TM gap above band 4 of a square photonic crystal of square rods, with plane group p4mm

Light in the plane of an infinite crystal obeys −∇²E = (2πν)² εE, for the field perpendicular to the plane, where ν is 1 over the vacuum wavelength. The cell is spanned by perpendicular vectors of length 1. With centres in fractional coordinates, ε = 6 in squares of side 0.24 (parallel to the axes) centred at (1/4, 1/4), (1/4, 3/4), (3/4, 1/4) and (3/4, 3/4); ε = 6 in a square of side 0.12 (parallel to the axes) centred at (0, 0); and ε = 1 elsewhere. Bound max ν₄(k) and min ν₅(k) over the Brillouin zone.

Bounds, including that on |k|, are rounded outwards (lower ones down, upper ones up). So are the percentages that bound gap/midgap, which come from the printed bounds on ν.

Wave vectors are listed in the reciprocal basis, so exp(2πi G·r) is periodic for integers G = (h, j), and |G|² = h² + j². The squares fill f = 4×0.24² ≈ 0.2304 and 0.12² ≈ 0.01440 of the cell. So ε has mean 2.224 and Fourier coefficients 5 × Σ f F S, where F is the product of sin x/x at x = π × side × each Cartesian component of G, and S is the mean of exp(−2πi G·r) over the centres. These are the first few, with each entry calculated from unrounded values:

G | G² | F | S | coefficient
(1, 0) | 1 | 0.908, 0.976 | 0, 1 | 0.070
(1, 1) | 2 | 0.824, 0.954 | 0, 1 | 0.069
(2, 0) | 4 | 0.662, 0.908 | −1, 1 | −0.697
(2, 1) | 5 | 0.601, 0.887 | 0, 1 | 0.064
(2, 2) | 8 | 0.438, 0.824 | 1, 1 | 0.564
(3, 0) | 9 | 0.341, 0.800 | 0, 1 | 0.058
(3, 1) | 10 | 0.309, 0.781 | 0, 1 | 0.056

Write [g] for a function's matrix in the kept plane waves. Ritz's method, with [ε], gives upper bounds. By Cauchy–Schwarz, multiplication by a positive g is at least the operator that is [1/g]⁻¹ on those waves and 0 on the rest. Apply that to g = c − ε, with a constant c > 6. The omitted waves then decouple and see ε = c. So replacing [ε] by c − [1/g]⁻¹ gives lower bounds, so long as each omitted wave has |k + G|² ≥ cν².

Symmetry and time reversal leave 1/8 of the zone, a triangle with corners Γ = (0, 0), X = (1/2, 0) and M = (1/2, 1/2). There |k| ≤ 0.708, so c = (least omitted |G| − 0.708)²/0.94², rounded down, serves up to ν = 0.94. Where a coarse search puts the edges:

waves | next G² | c | ν₄ at Γ | ν₅ at Γ | time
13 | 5 | 2.64 | ≤ 0.692, no lower bound | ≤ 0.762, no lower bound | 7 ms
45 | 16 | 12.2 | [0.659, 0.677] | [0.704, 0.747] | 15 ms
137 | 45 | 40.7 | [0.6722, 0.6752] | [0.7365, 0.7416] | 63 ms
349 | 113 | 111 | [0.67411, 0.67470] | [0.7398, 0.7411] | 0.4 s

With 349 waves, the symmetry points and corners have:

k | vacuum ν² | ν₄ | ν₅
Γ | 0, 1 (×4) | [0.674, 0.675] | [0.739, 0.742]
X | 1/4 (×2), 5/4 (×4) | [0.608, 0.609] | [0.811, 0.813]
M | 1/2 (×4), 5/2 (×8) | [0.458, 0.459] | [0.878, 0.880]

The quadratic form is convex in k. So on a triangle, the top Ritz value in the centre's four lowest states is greatest at a corner, and bounds ν₄ from above. Five triangles give ν₄ ≤ 0.6796:

corners | its ν there
Γ, (1/8, 0), (1/8, 1/8) | 0.6796, 0.6707, 0.6672
(1/8, 0), (1/4, 0), (1/8, 1/8) | 0.6708, 0.6568, 0.6666
(1/8, 1/8), (1/4, 0), (1/4, 1/4) | 0.6651, 0.6633, 0.6312
(1/4, 0), X, (1/4, 1/4) | 0.6618, 0.6222, 0.6366
(1/4, 1/4), X, M | 0.6273, 0.6611, 0.4879

For ν₅, take the lower-bound form, replace it by its tangent in k at the centre, and add a large penalty, of rank four, on its own four lowest states there. The least eigenvalue is then at most ν₅², and concave in k, so it's least at a corner. Five triangles give ν₅ ≥ 0.7311:

corners | its ν there
Γ, (1/8, 0), (1/8, 1/8) | 0.7311, 0.7493, 0.7591
(1/8, 0), (1/4, 0), (1/8, 1/8) | 0.7497, 0.7710, 0.7592
(1/8, 1/8), (1/4, 0), (1/4, 1/4) | 0.7629, 0.7581, 0.8107
(1/4, 0), X, (1/4, 1/4) | 0.7661, 0.7964, 0.7994
(1/4, 1/4), X, M | 0.8108, 0.7645, 0.8609

Now bisect the worst cell repeatedly, each half keeping its parent's bound if that is better.

triangles | max ν₄ ≤ | min ν₅ ≥ | gap/midgap ≥ | time
1 + 1 | 0.7460 | 0.6589 | not proved | 0.1 s
5 + 5 | 0.6796 | 0.7311 | 7.3% | 0.6 s
20 + 20 | 0.6747 | 0.7398 | 9.2% | 2.6 s

So 0.6747 < ν < 0.7398 has no TM mode. Conversely ν₄ ≥ 0.67411 at Γ and ν₅ ≤ 0.7411 there too, which encloses both edges and limits the ratio to 9.5%. Before rounding, the cutoff's uncertainty in those two levels makes up nearly all of the enclosures' combined width. Those two Ritz states hold 94% and 60% of their electric energy where ε = 6.

TE modes fill this gap: band 4 runs from below 0.596 at M to above 0.865 at X.

With 145 waves and other sizes:

side | max ν₄ | min ν₅
0.21, 0.09 | [0.709, 0.716] | [0.812, 0.821]
0.23, 0.11 | [0.682, 0.688] | [0.759, 0.768]
0.25, 0.13 | [0.660, 0.665] | [0.709, 0.717]
0.27, 0.15 | [0.641, 0.645] | [0.662, 0.670]

Raising ε anywhere lowers every frequency, so 0.688 < ν < 0.709 stays free of TM modes even if each side errs independently by up to 0.01.